The first electron miniband of a nonpolar ZnO/MgZnO superlattice with eight layers in 13.1 nm

At zero in-plane momentum, an electron's envelope u(z) has H = −(d/dz) p (d/dz) + V, with p = (38.1/m) meV nm² for a relative mass m. These model layers repeat without end:

layer | material | d (nm) | V (meV) | m
1 | Mg0.3Zn0.7O | 0.8 | 420 | 0.3
2 | ZnO | 2.5 | 0 | 0.24
3 | Mg0.3Zn0.7O | 1 | 420 | 0.3
4 | ZnO | 2 | 0 | 0.24
5 | Mg0.3Zn0.7O | 0.8 | 420 | 0.3
6 | ZnO | 2.5 | 0 | 0.24
7 | Mg0.3Zn0.7O | 1 | 420 | 0.3
8 | ZnO | 2.5 | 0 | 0.24

Enclose miniband 1 for all Bloch vectors, in meV.

All bounds are rounded outwards (lower ones down, upper ones up). Widths, gaps and percentages come from the printed bounds.

A free (Neumann) cut lets u jump, so it can only lower the levels. A hard (Dirichlet) one forces u = 0, and can only raise them. Neither leaves any dependence on the Bloch vector. Cutting all eight interfaces leaves boxes with levels V + p(jπ/d)², from j = 0 if free and j = 1 if hard. Here p ≈ 127, 159, 127, 159, 127, 159, 127, 159 and pπ²/d² ≈ 1958, 251, 1253, 392, 1958, 251, 1253, 251. Rounded outwards, the free levels start 0, 0 and the hard ones 251, 251.

Cutting through the middles of layers 1, 3, 5 and 7 leaves four wells.

between layers | lowest free levels ≥ | lowest hard levels ≤
1 and 3 | 76.6, 316.4 | 134.2, 540.8
3 and 5 | 97.2 | 184.4
5 and 7 | 76.6, 316.4 | 134.2, 540.8
7 and 1 | 76.6, 316.4 | 134.2, 540.8

Sorted, these put miniband 1 in [76.6, 134.2] and miniband 2 above 76.6, which doesn't separate them.

Each level is certified by a count. A layer's solution with end values u and w gives ⟨H − E⟩ = a(u² + w²) − 2buw, where q = √(|E − V|/p), a = pq cot qd and b = pq/sin qd (hyperbolic if E < V). Adding these forms gives an exact Schur complement, a cyclic matrix in which neighbouring interfaces couple by −b (the last by +b if u is antiperiodic). So the levels below E number Σ ⌊qd/π⌋, over layers with E > V, plus that matrix's negative pivots (Wittrick–Williams).

By Floquet theory the bottom of miniband 1 is the first periodic level. At E = 79.3, with p and q unrounded in the later columns:

layer | E − V | q | qd | a | b
1 | −340.7 | 1.6379 | 1.310 | 240.656 | 121.022
2 | 79.3 | 0.7068 | 1.767 | −22.293 | 114.393
3 | −340.7 | 1.6379 | 1.638 | 224.350 | 84.047
4 | 79.3 | 0.7068 | 1.414 | 17.790 | 113.602
5 | −340.7 | 1.6379 | 1.310 | 240.656 | 121.022
6 | 79.3 | 0.7068 | 1.767 | −22.293 | 114.393
7 | −340.7 | 1.6379 | 1.638 | 224.350 | 84.047
8 | 79.3 | 0.7068 | 1.767 | −22.293 | 114.393

From the interface before layer 1, the diagonal is 218.363, 218.363, 202.057, 242.140, 258.446, 218.363, 202.057, 202.057 and the corner entry −114.393. These rounded entries have pivots 218, 151, 116, 181, 187, 140, 109, 0.86, of the same signs as the exact ones, so the count is 0 + 0 = 0 and the bottom is above 79.3.

The top of miniband 1 is the first antiperiodic level. At E = 82.7:

layer | E − V | q | qd | a | b
1 | −337.3 | 1.6297 | 1.304 | 239.915 | 121.334
2 | 82.7 | 0.7218 | 1.804 | −27.266 | 117.780
3 | −337.3 | 1.6297 | 1.630 | 223.507 | 84.369
4 | 82.7 | 0.7218 | 1.444 | 14.661 | 115.514
5 | −337.3 | 1.6297 | 1.304 | 239.915 | 121.334
6 | 82.7 | 0.7218 | 1.804 | −27.266 | 117.780
7 | −337.3 | 1.6297 | 1.630 | 223.507 | 84.369
8 | 82.7 | 0.7218 | 1.804 | −27.266 | 117.780

From the interface before layer 1, the diagonal is 212.649, 212.649, 196.241, 238.168, 254.576, 212.649, 196.241, 196.241 and the corner entry 117.780. These rounded entries have pivots 213, 143, 99.5, 167, 175, 128, 88.1, −0.23, of the same signs as the exact ones, so the count is 0 + 1 = 1 and the top is below 82.7.

Bisecting on the same count gives the levels for each choice of cut:

cut at | bottom ≥ | top ≤ | excess over the last row's width | time
every interface | 0 | 251 | 7415% | –
every barrier | 76.6 | 134.2 | 1625% | 0.1 s
middle of layer 1 only | 79.11 | 88.50 | 181% | 64 ms on average
middle of layer 2 only | 77.39 | 86.31 | 167% | –
middle of layer 3 only | 78.16 | 83.74 | 67% | –
middle of layer 4 only | 79.27 | 82.69 | 2.4% | –
middle of layer 5 only | 78.03 | 83.14 | 53% | –
middle of layer 6 only | 79.16 | 84.20 | 51% | –
middle of layer 7 only | 78.90 | 86.78 | 136% | –
middle of layer 8 only | 78.3 | 89.8 | 244% | –
no cut | 79.35 | 82.69 | – | 54 ms

The free cut in layer 5 loses about 1.3 at the bottom. Adding γu² just after it and subtracting γu² just before it changes nothing in the uncut crystal, but makes the bound 79.00 at γ = 21, 79.35 at γ = 42 and 75.45 at γ = 85 meV nm. These γ are chosen from the uncut crystal's edge state, as about half, once and twice its p(du/dz)/u ≈ 42.4 there.

With no cut, the bottom is also at most 79.36 and the top at least 82.68, so the width lies in [3.32, 3.34]. Miniband 2 starts in [89.74, 89.75], so the gap above lies in [7.05, 7.07].